A wire network of nine cells at flux 2/5 per square

1 1 1 · ·
· 2 3 4 4
· 5 3 6 4
7 8 9 · ·

Equal digits mark the unit squares of one cell, and thin wires follow the cells' outlines. With f = 2/5 flux quanta per square, bound the lowest eigenvalue λ of (−i d/ds − a)², where a is the vector potential along a wire and junctions are Kirchhoff. In a superconductor, λ sets the Little–Parks shift of Tc.

Bounds are rounded outwards (lower ones down, upper ones up). Percentages come from the printed bounds.

From the picture's lower left corner, the junctions are at A(1, 3), B(2, 3), C(3, 3), D(1, 2), E(2, 2), F(3, 2), G(1, 1), H(2, 1), I(3, 1), J(4, 1), K(1, 0), L(2, 0). A ring of length P whose flux is δ from an integer costs at least (2πδ/P)². Share out each wire's kinetic energy among rings:

cells enclosed | wires | P | flux | level | share | share×level ≥
2 | AB AD BE DE | 4 | 2/5 | π²/25 | 1/10 | 0.0394
5 | DE DG EH GH | 4 | 2/5 | π²/25 | 1/5 | 0.0789
6 | FI FJ IJ | 4 | 2/5 | π²/25 | 1/5 | 0.0789
7 | GK GK′ | 4 | 2/5 | π²/25 | 1/5 | 0.0789
8 | GH GK HL KL | 4 | 2/5 | π²/25 | 1/5 | 0.0789
9 | HI HL IL | 4 | 2/5 | π²/25 | 1/5 | 0.0789
1, 2 | AC AD BC BE DE | 10 | 8/5 | 4π²/625 | 7/10 | 0.0442
4, 6 | CF CJ FI IJ | 8 | 8/5 | π²/100 | 3/5 | 0.0592
1, 3, 6 | AB AC BE CF EH FJ HI IJ | 14 | 12/5 | 4π²/1225 | 1/5 | 0.0064
2, 3, 5 | AB AD BC CF DG FI GH HI | 8 | 8/5 | π²/100 | 1/10 | 0.0098
1, 2, 3, 5, 8, 9 | AC AD CF DG FI GK IL KL | 14 | 18/5 | 4π²/1225 | 1/10 | 0.0032

No wire's shares may exceed 1 in all, and each wire collects share×level from every ring through it. The phase θ is for later.

wire | cells beside it | ℓ | θ = 2πf∫x dy | share used | cost per probability
AB | 1, 2 | 1 | 0 | 2/5 | 0.0394 + 0.0064 + 0.0098 = 0.0556
AC | 1 | 6 | −12π/5 | 1 | 0.0442 + 0.0064 + 0.0032 = 0.0538
AD | 2 | 1 | −4π/5 | 1 | 0.0394 + 0.0442 + 0.0098 + 0.0032 = 0.0966
BC | 1, 3 | 1 | 0 | 4/5 | 0.0442 + 0.0098 = 0.0540
BE | 2, 3 | 1 | −8π/5 | 1 | 0.0394 + 0.0442 + 0.0064 = 0.0900
CF | 3, 4 | 1 | −12π/5 | 1 | 0.0592 + 0.0064 + 0.0098 + 0.0032 = 0.0786
CJ | 4 | 5 | −8π | 3/5 | 0.0592
DE | 2, 5 | 1 | 0 | 1 | 0.0394 + 0.0789 + 0.0442 = 0.1625
DG | 5 | 1 | −4π/5 | 2/5 | 0.0789 + 0.0098 + 0.0032 = 0.0919
EH | 3, 5 | 1 | −8π/5 | 2/5 | 0.0789 + 0.0064 = 0.0853
FI | 3, 6 | 1 | −12π/5 | 1 | 0.0789 + 0.0592 + 0.0098 + 0.0032 = 0.1511
FJ | 4, 6 | 2 | −16π/5 | 2/5 | 0.0789 + 0.0064 = 0.0853
GH | 5, 8 | 1 | 0 | 1/2 | 0.0789 + 0.0789 + 0.0098 = 0.1676
GK | 7, 8 | 1 | −4π/5 | 1/2 | 0.0789 + 0.0789 + 0.0032 = 0.1610
GK′ | 7 | 3 | 0 | 1/5 | 0.0789
HI | 3, 9 | 1 | 0 | 1/2 | 0.0789 + 0.0064 + 0.0098 = 0.0951
HL | 8, 9 | 1 | −8π/5 | 2/5 | 0.0789 + 0.0789 = 0.1578
IJ | 6 | 1 | 0 | 1 | 0.0789 + 0.0592 + 0.0064 = 0.1445
IL | 9 | 2 | −12π/5 | 3/10 | 0.0789 + 0.0032 = 0.0821
KL | 8 | 1 | 0 | 3/10 | 0.0789 + 0.0032 = 0.0821

The cheapest wire bounds the whole, so λ ≥ 0.0538, set by AC. From above, London's trial state has constant modulus. If its phase winds (1, 1, 1, 1, 0, 0, 0, 1, 0) times around the cells, its loop currents 2πj obey Kirchhoff's equations, with lengths as resistances and winding − flux as the source:

8j₁ − j₂ − j₃ = 1 − 6/5
−j₁ + 4j₂ − j₃ − j₅ = 1 − 2/5
−j₁ − j₂ + 6j₃ − j₄ − j₅ − j₆ − j₉ = 1 − 4/5
−j₃ + 8j₄ − 2j₆ = 1 − 6/5
−j₂ − j₃ + 4j₅ − j₈ = −2/5
−j₃ − 2j₄ + 4j₆ = −2/5
4j₇ − j₈ = −2/5
−j₅ − j₇ + 4j₈ − j₉ = 1 − 2/5
−j₃ − j₈ + 4j₉ = −2/5

Thus j ≈ (−0.0065, 0.1410, 0.0074, −0.0556, −0.0368, −0.1259, −0.0739, 0.1043, −0.0721), and Σj×(right side) ≈ 0.2846. Times 4π², over the total length 33, this gives λ ≤ 0.3405. The windings (1, 0, 1, 1, 0, 1, 0, 1, 0) give the next-lowest value, 0.3757.

Solving on each wire gives an exact count. The levels below k² number Σ⌊kℓ/π⌋ plus the negative pivots of the Hermitian matrix with diagonal Σ cot kℓ and off-diagonals −Σexp(iθ)/sin kℓ.

Here every kℓ is below π, so only the pivots count.

k | pivots, A to L | count
0.3613 | 4.61, 6.20, 2.47, 4.91, 5.36, 2.36, 6.43, 7.96, 4.12, 0.081, 2.12, 0.285 | 0
0.3614 | 4.61, 6.20, 2.46, 4.91, 5.36, 2.35, 6.42, 7.95, 4.10, 0.055, 0.659, −13.6 | 1

The count gives 0.130537 ≤ λ ≤ 0.130610. The rings reach 41% of that upper bound, and London's exceeds it by 161%.

The three methods at this and other fields:

flux f | rings' bound, best shares | λ | London's bound | windings
1/20 | 0.0203 | 0.0331 to 0.0332 | 0.0338 | (0, 0, 0, 0, 0, 0, 0, 0, 0)
1/10 | 0.0441 | 0.100 to 0.101 | 0.135 | (0, 0, 0, 0, 0, 0, 0, 0, 0)
1/5 | 0.0712 | 0.139 to 0.140 | 0.201 | (1, 0, 1, 1, 0, 0, 0, 0, 0)
3/10 | 0.0433 | 0.0954 to 0.0955 | 0.233 | (1, 0, 1, 1, 0, 0, 0, 1, 0)
2/5 | 0.0555 | 0.130537 to 0.130610 | 0.341 | (1, 1, 1, 1, 0, 0, 0, 1, 0)
1/2 | 0.137 | 0.160 to 0.161 | 0.390 | (2, 0, 1, 2, 1, 0, 1, 0, 1)